A sum of squares for eight Majorana fermions with seven couplings

The γᵢ are Hermitian, with γᵢγⱼ + γⱼγᵢ = 2δᵢⱼ, and act on 16 states, of both fermion parities. A string is a Hermitian product such as iγ₁γ₂, and squares to 1. Enclose the lowest eigenvalue E₀ of
  (a) H = −2iγ₄γ₈ + 4iγ₅γ₇ + 2γ₁γ₃γ₄γ₇ − 4γ₁γ₃γ₅γ₆ − 4γ₁γ₄γ₇γ₈ + γ₂γ₄γ₅γ₆ + 4γ₃γ₄γ₆γ₇
  (b) H = 2iγ₄γ₈ + 2iγ₅γ₇ − 3γ₁γ₃γ₄γ₇ − γ₁γ₃γ₅γ₆ − 3γ₁γ₄γ₇γ₈ + 3γ₂γ₄γ₅γ₆ + 3γ₃γ₄γ₆γ₇

Bounds are rounded outwards (lower ones down, upper ones up). Unless stated otherwise, percentages come from the rounded numbers as printed.

(a) Giving each term its own lowest eigenvalue, E₀ ≥ −21. The aim is to write the energy as a constant plus squares A†A, whose means cannot be negative. Take
  A₁ = 3iγ₄γ₈ − 10γ₁γ₃γ₅γ₆ + iγ₁γ₇ + 4iγ₁γ₃γ₆γ₇ + 2iγ₂γ₅γ₆γ₈ − 3iγ₃γ₆γ₇γ₈ − 2γ₁γ₂γ₃γ₄ − 4γ₁γ₄γ₅γ₇ + 3γ₄γ₅γ₆γ₇ − γ₁γ₃γ₆γ₈ − 4γ₃γ₄γ₅γ₆γ₇γ₈
    A₁†A₁ = 185 − 52iγ₁γ₃γ₄γ₅γ₆γ₈ − 74γ₁γ₄γ₇γ₈ + 28γ₂γ₄γ₅γ₆ + 98γ₃γ₄γ₆γ₇ + 80iγ₅γ₇ + 60γ₁γ₃γ₄γ₇ − 26γ₁γ₃γ₆γ₈ − 16iγ₄γ₅ + 8iγ₇γ₈ − 4γ₂γ₃γ₅γ₇ + 4iγ₁γ₂γ₄γ₆γ₇γ₈ + 6iγ₁γ₇ + 4γ₂γ₄γ₆γ₈ + 8γ₁γ₄γ₅γ₇
  A₂ = 12 − 5iγ₄γ₈ − 10γ₁γ₃γ₅γ₆ − iγ₁γ₇ + 4iγ₁γ₃γ₆γ₇ + 3iγ₃γ₆γ₇γ₈ + 2γ₁γ₃γ₆γ₈ − 5γ₃γ₄γ₅γ₆γ₇γ₈
    A₂†A₂ = 324 − 120iγ₄γ₈ − 240γ₁γ₃γ₅γ₆ − 12iγ₁γ₇ + 54γ₁γ₃γ₆γ₈ + 110iγ₁γ₃γ₄γ₅γ₆γ₈ − 90γ₁γ₄γ₇γ₈ + 30γ₃γ₄γ₆γ₇ + 80iγ₅γ₇ − 16iγ₇γ₈ + 30iγ₄γ₅ − 20γ₁γ₄γ₅γ₇
Let W = 2A₁†A₁ + A₂†A₂, and compare it with the energy term by term:
operator | coefficient in W | in 60H
iγ₄γ₈ | −120 | −120
iγ₅γ₇ | 2·80 + 80 = 240 | 240
γ₁γ₃γ₄γ₇ | 2·60 = 120 | 120
γ₁γ₃γ₅γ₆ | −240 | −240
γ₁γ₄γ₇γ₈ | 2·(−74) − 90 = −238 | −240
γ₂γ₄γ₅γ₆ | 2·28 = 56 | 60
γ₃γ₄γ₆γ₇ | 2·98 + 30 = 226 | 240
iγ₁γ₃γ₄γ₅γ₆γ₈ | 2·(−52) + 110 = 6 | 0
γ₁γ₃γ₆γ₈ | 2·(−26) + 54 = 2 | 0
iγ₄γ₅ | 2·(−16) + 30 = −2 | 0
iγ₇γ₈ | 2·8 − 16 = 0 | 0
γ₂γ₃γ₅γ₇ | 2·(−4) = −8 | 0
iγ₁γ₂γ₄γ₆γ₇γ₈ | 2·4 = 8 | 0
iγ₁γ₇ | 2·6 − 12 = 0 | 0
γ₂γ₄γ₆γ₈ | 2·4 = 8 | 0
γ₁γ₄γ₅γ₇ | 2·8 − 20 = −4 | 0
1 | 2·185 + 324 = 694 | 0
So 60H = W − 694 − 2γ₁γ₄γ₇γ₈ + 4γ₂γ₄γ₅γ₆ + 14γ₃γ₄γ₆γ₇ − 6iγ₁γ₃γ₄γ₅γ₆γ₈ − 2γ₁γ₃γ₆γ₈ + 2iγ₄γ₅ + 8γ₂γ₃γ₅γ₇ − 8iγ₁γ₂γ₄γ₆γ₇γ₈ − 8γ₂γ₄γ₆γ₈ + 4γ₁γ₄γ₅γ₇. As ⟨W⟩ ≥ 0 and no string's mean exceeds 1 in size, E₀ ≥ (−694 − 2 − 4 − 14 − 6 − 2 − 2 − 8 − 8 − 8 − 4)/60 = −188/15 ≥ −12.5334.

For an upper bound, start from the uniform mixture with γ₁γ₃γ₅γ₆ = 1, γ₂γ₄γ₅γ₆ = γ₃γ₄γ₆γ₇ = −1. With c = cos θ and s = sin θ, U = exp(iθG/2) has U†PU = cP + i·sPG if P anticommutes with G. Apply U in turn for
  G = iγ₃γ₄γ₅γ₆γ₇γ₈, c₁ = 4/5, s₁ = −3/5
  G = γ₃γ₄γ₅γ₆, c₂ = 12/13, s₂ = −5/13
  G = γ₃γ₆γ₇γ₈, c₃ = 24/25, s₃ = 7/25
  G = iγ₁γ₆, c₄ = 24/25, s₄ = −7/25
Only products of the fixed strings have nonzero means in the starting state, so ⟨iγ₄γ₈⟩ = c₂s₃ = 84/325, ⟨iγ₅γ₇⟩ = s₂c₃ = −24/65, ⟨γ₁γ₃γ₄γ₇⟩ = c₂c₃s₄ = −2016/8125, ⟨γ₁γ₃γ₅γ₆⟩ = c₁c₂ = 48/65, ⟨γ₁γ₄γ₇γ₈⟩ = −s₁c₂c₄ = 864/1625, ⟨γ₂γ₄γ₅γ₆⟩ = −c₁c₂c₃c₄ = −27648/40625, ⟨γ₃γ₄γ₆γ₇⟩ = −c₂c₃c₄ = −6912/8125. This gives ⟨H⟩ = −2·(84/325) + 4·(−24/65) + 2·(−2016/8125) − 4·(48/65) − 4·(864/1625) − 27648/40625 + 4·(−6912/8125) ≤ −11.6541.

Hence −12.5334 ≤ E₀ ≤ −11.6541, a gap of 7.5% of the trial energy's depth below the spectrum's mean (at 0). Numerically (uncertified) E₀ ≈ −11.8839, so the lower bound has 74% of the slack. Of the unrounded lower bound's slack in the ground state, in shares rounded to add up, the squares in turn hold 4%, 15%, and the leftover terms 81%.

(b) Term by term, E₀ ≥ −17. Take
  A₁ = 10 + 6iγ₄γ₈ − 3γ₁γ₃γ₄γ₇ + 9γ₃γ₄γ₆γ₇ + γ₁γ₂γ₃γ₄ + γ₄γ₅γ₆γ₇
    A₁² = 228 + 120iγ₄γ₈ − 60γ₁γ₃γ₄γ₇ + 180γ₃γ₄γ₆γ₇ + 20γ₁γ₂γ₃γ₄ + 20γ₄γ₅γ₆γ₇ + 6γ₁γ₃γ₅γ₆ − 18γ₁γ₂γ₆γ₇
  A₂ = 3 + 6γ₂γ₄γ₅γ₆ − 2iγ₂γ₄γ₆γ₇ − γ₁γ₂γ₃γ₄ + 2γ₁γ₂γ₃γ₅γ₆γ₇ − 3γ₁γ₂γ₅γ₆γ₇γ₈
    A₂†A₂ = 63 + 36γ₂γ₄γ₅γ₆ − 6γ₁γ₂γ₃γ₄ + 24iγ₅γ₇ − 12γ₁γ₃γ₅γ₆ − 24γ₁γ₃γ₄γ₇ − 36γ₁γ₄γ₇γ₈ − 4γ₄γ₅γ₆γ₇
Let W = A₁² + 5A₂†A₂:
operator | in W | in 60H
iγ₄γ₈ | 120 | 120
iγ₅γ₇ | 5·24 = 120 | 120
γ₁γ₃γ₄γ₇ | −60 + 5·(−24) = −180 | −180
γ₁γ₃γ₅γ₆ | 6 + 5·(−12) = −54 | −60
γ₁γ₄γ₇γ₈ | 5·(−36) = −180 | −180
γ₂γ₄γ₅γ₆ | 5·36 = 180 | 180
γ₃γ₄γ₆γ₇ | 180 | 180
γ₁γ₂γ₃γ₄ | 20 + 5·(−6) = −10 | 0
γ₄γ₅γ₆γ₇ | 20 + 5·(−4) = 0 | 0
γ₁γ₂γ₆γ₇ | −18 | 0
1 | 228 + 5·63 = 543 | 0
So 60H = W − 543 − 6γ₁γ₃γ₅γ₆ + 10γ₁γ₂γ₃γ₄ + 18γ₁γ₂γ₆γ₇. Thus E₀ ≥ (−543 − 6 − 10 − 18)/60 = −577/60 ≥ −9.6167.

For an upper bound, start from the uniform mixture with γ₁γ₃γ₅γ₆ = 1, γ₂γ₄γ₅γ₆ = γ₃γ₄γ₆γ₇ = −1. Apply U in turn for
  G = iγ₃γ₄γ₅γ₆γ₇γ₈, c₁ = 4/5, s₁ = −3/5
  G = iγ₁γ₆, c₂ = 12/13, s₂ = 5/13
  G = γ₃γ₆γ₇γ₈, c₃ = 12/13, s₃ = −5/13
  G = γ₁γ₃γ₆γ₇, c₄ = 40/41, s₄ = −9/41
Then ⟨iγ₄γ₈⟩ = c₂s₃ = −60/169, ⟨iγ₅γ₇⟩ = c₁s₄ = −36/205, ⟨γ₁γ₃γ₄γ₇⟩ = s₂c₄ = 200/533, ⟨γ₁γ₃γ₅γ₆⟩ = c₁c₄ = 32/41, ⟨γ₁γ₄γ₇γ₈⟩ = −s₁c₂ = 36/65, ⟨γ₂γ₄γ₅γ₆⟩ = −c₁c₂c₃c₄ = −4608/6929, ⟨γ₃γ₄γ₆γ₇⟩ = −c₂c₃c₄ = −5760/6929. This gives ⟨H⟩ = 2·(−60/169) + 2·(−36/205) − 3·(200/533) − 32/41 − 3·(36/65) + 3·(−4608/6929) + 3·(−5760/6929) ≤ −9.1179.

Hence −9.6167 ≤ E₀ ≤ −9.1179, a gap of 5.5% of the trial energy's depth below the spectrum's mean (at 0). Numerically E₀ ≈ −9.2817, so the lower bound has 67% of the slack. The squares hold 45%, 23%, and the leftover terms 32%.